Sharing out the kinetic energy in HeH₄⁵⁺ as a piece of the body-centred cubic lattice

Nuclei 1–5, of charges 2, 1, 1, 1, 1, are fixed at (0,0,2), (1,1,1), (2,0,0), (3,1,1) and (4,2,2), in units of 0.6/√3. An electron in ℝ³, at distances r₁, …, r₅ from them, has H = −½Δ − 2/r₁ − 1/r₂ − 1/r₃ − 1/r₄ − 1/r₅ in atomic units. How well do fragments of fewer than 5 nuclei bound its ground energy E from below?

Bounds are rounded outwards (lower ones down, upper ones up). Gaps, and the percentages of them closed, come from the printed bounds.

The point group is C₁, and no two sites are equivalent. The distances are
site | to 1 | to 2 | to 3 | to 4 | to 5
1 | 0 | 0.6 | 0.980 | 1.15 | 1.55
2 | 0.6 | 0 | 0.6 | 0.693 | 1.15
3 | 0.980 | 0.6 | 0 | 0.6 | 1.2
4 | 1.15 | 0.693 | 0.6 | 0 | 0.6
5 | 1.55 | 1.15 | 1.2 | 0.6 | 0

If H is an average of Hamiltonians with charges on fewer sites, E is at least the average of their ground energies, since H's ground state is a trial state for each of these fragments. Single atoms do best with charge 6 each and the weights 1/3, 1/6, 1/6, 1/6 and 1/6, which gives E ≥ −18. For more sites, a search with linear programs picks weights, and charges in steps of 0.5. Beyond pairs it skips some sets of sites, favouring the most spread out. Pairs are certified in spheroidal coordinates, larger fragments by Birman–Schwinger.

With nearest-neighbour pairs:
−½Δ − 4/r₁ − 2/r₂ (sites 0.6 apart) ≥ −11.490, weight 1/2
−½Δ − 4/r₃ − 2/r₄ (sites 0.6 apart) ≥ −11.490, weight 1/4
−½Δ − 2/r₄ − 4/r₅ (sites 0.6 apart) ≥ −11.490, weight 1/4
The charges add up: (1/2)(4) = 2 on {1}; (1/2)(2) = 1 on {2}; (1/4)(4) = 1 on {3}; (1/4)(2) + (1/4)(2) = 1 on {4}; (1/4)(4) = 1 on {5}. So E ≥ −(1/2)(11.490) − (1/4)(11.490) − (1/4)(11.490) ≥ −11.490.

With all pairs:
−½Δ − 3/r₁ − 3/r₃ (sites 0.980 apart) ≥ −8.279, weight 1/3
−½Δ − 3/r₁ − 3/r₄ (sites 1.15 apart) ≥ −7.675, weight 1/3
−½Δ − 3/r₂ − 3/r₅ (sites 1.15 apart) ≥ −7.675, weight 1/3
The charges add up: (1/3)(3) + (1/3)(3) = 2 on {1}; (1/3)(3) = 1 on {2}; (1/3)(3) = 1 on {3}; (1/3)(3) = 1 on {4}; (1/3)(3) = 1 on {5}. So E ≥ −(1/3)(8.279) − (1/3)(7.675) − (1/3)(7.675) ≥ −7.877.

With triples:
−½Δ − 1.5/r₁ − 1.5/r₂ − 1.5/r₄ (sites 0.6, 1.15, 0.693 apart) ≥ −5.241, weight 1/5
−½Δ − 1.5/r₁ − 2/r₂ − 1.5/r₄ ≥ −6.359, weight 1/5
−½Δ − 2/r₁ − 1.5/r₂ − 2/r₄ ≥ −6.871, weight 1/5
−½Δ − 2.5/r₁ − 2.5/r₃ − 2.5/r₅ (sites 0.980, 1.55, 1.2 apart) ≥ −8.343, weight 2/5
The charges add up: (1/5)(1.5) + (1/5)(1.5) + (1/5)(2) + (2/5)(2.5) = 2 on {1}; (1/5)(1.5) + (1/5)(2) + (1/5)(1.5) = 1 on {2}; (2/5)(2.5) = 1 on {3}; (1/5)(1.5) + (1/5)(1.5) + (1/5)(2) = 1 on {4}; (2/5)(2.5) = 1 on {5}. So E ≥ −(1/5)(5.241) − (1/5)(6.359) − (1/5)(6.871) − (2/5)(8.343) ≥ −7.032.

With quadruples:
−½Δ − 2/r₁ − 1/r₂ − 1.5/r₃ − 2/r₅ (sites 0.6, 0.980, 1.55, 0.6, 1.15, 1.2 apart) ≥ −7.062, weight 1/5
−½Δ − 2/r₁ − 1/r₂ − 2/r₃ − 2/r₅ ≥ −7.921, weight 1/5
−½Δ − 1.5/r₁ − 1.5/r₂ − 1.5/r₄ (sites 0.6, 1.15, 0.693 apart) ≥ −5.241, weight 1/5
−½Δ − 2/r₁ − 1.5/r₂ − 2/r₄ ≥ −6.871, weight 1/5
−½Δ − 2.5/r₁ − 1.5/r₃ − 1.5/r₄ − 1/r₅ (sites 0.980, 1.15, 1.55, 0.6, 1.2, 0.6 apart) ≥ −7.372, weight 1/5
The charges add up: (1/5)(2) + (1/5)(2) + (1/5)(1.5) + (1/5)(2) + (1/5)(2.5) = 2 on {1}; (1/5)(1) + (1/5)(1) + (1/5)(1.5) + (1/5)(1.5) = 1 on {2}; (1/5)(1.5) + (1/5)(2) + (1/5)(1.5) = 1 on {3}; (1/5)(1.5) + (1/5)(2) + (1/5)(1.5) = 1 on {4}; (1/5)(2) + (1/5)(2) + (1/5)(1) = 1 on {5}. So E ≥ −(1/5)(7.062) − (1/5)(7.921) − (1/5)(5.241) − (1/5)(6.871) − (1/5)(7.372) ≥ −6.894.

All 5 nuclei together, with 8 Sturmian shells each, give −6.767 ≤ E ≤ −6.747 in 1.0 s. Gaps are measured from −6.747.
fragments | site sets tried | lower | gap/(−E) | previous gap closed | added time
atoms | 5 | −18 | 167% | – | –
nearest-neighbour pairs | 4 | −11.490 | 70% | 58% | 0.2 s
all pairs | 10 | −7.877 | 17% | 76% | 0.2 s
triples | 6 | −7.032 | 4.2% | 75% | 14 s
quadruples | 4 | −6.894 | 2.2% | 48% | 19 s

By weight, the chosen pairs are 1.09 apart, against 0.912 over all 10 pairs. Searching again without one pair takes −7.877 to −8.247 for {1,4}, −8.230 for {1,3} and −8.214 for {2,5}. The pair bound lets each fragment choose its own state, with these uncertified moments:
state | ⟨−½Δ⟩ | ⟨1/r⟩ at 1 | ⟨1/r⟩ at 2 | ⟨1/r⟩ at 3 | ⟨1/r⟩ at 4 | ⟨1/r⟩ at 5
{1,3}, charges 3, 3 | 4.31 | 2.10 | – | 2.10 | – | –
{1,4}, charges 3, 3 | 4.06 | 1.96 | – | – | 1.96 | –
{2,5}, charges 3, 3 | 4.06 | – | 1.96 | – | – | 1.96
all 5 | 2.6 | 1.76 | 1.96 | 1.54 | 1.46 | 0.927
On average they pay 4.14 of kinetic energy for 12.0 of attraction, where the real state pays 2.6 for 9.3.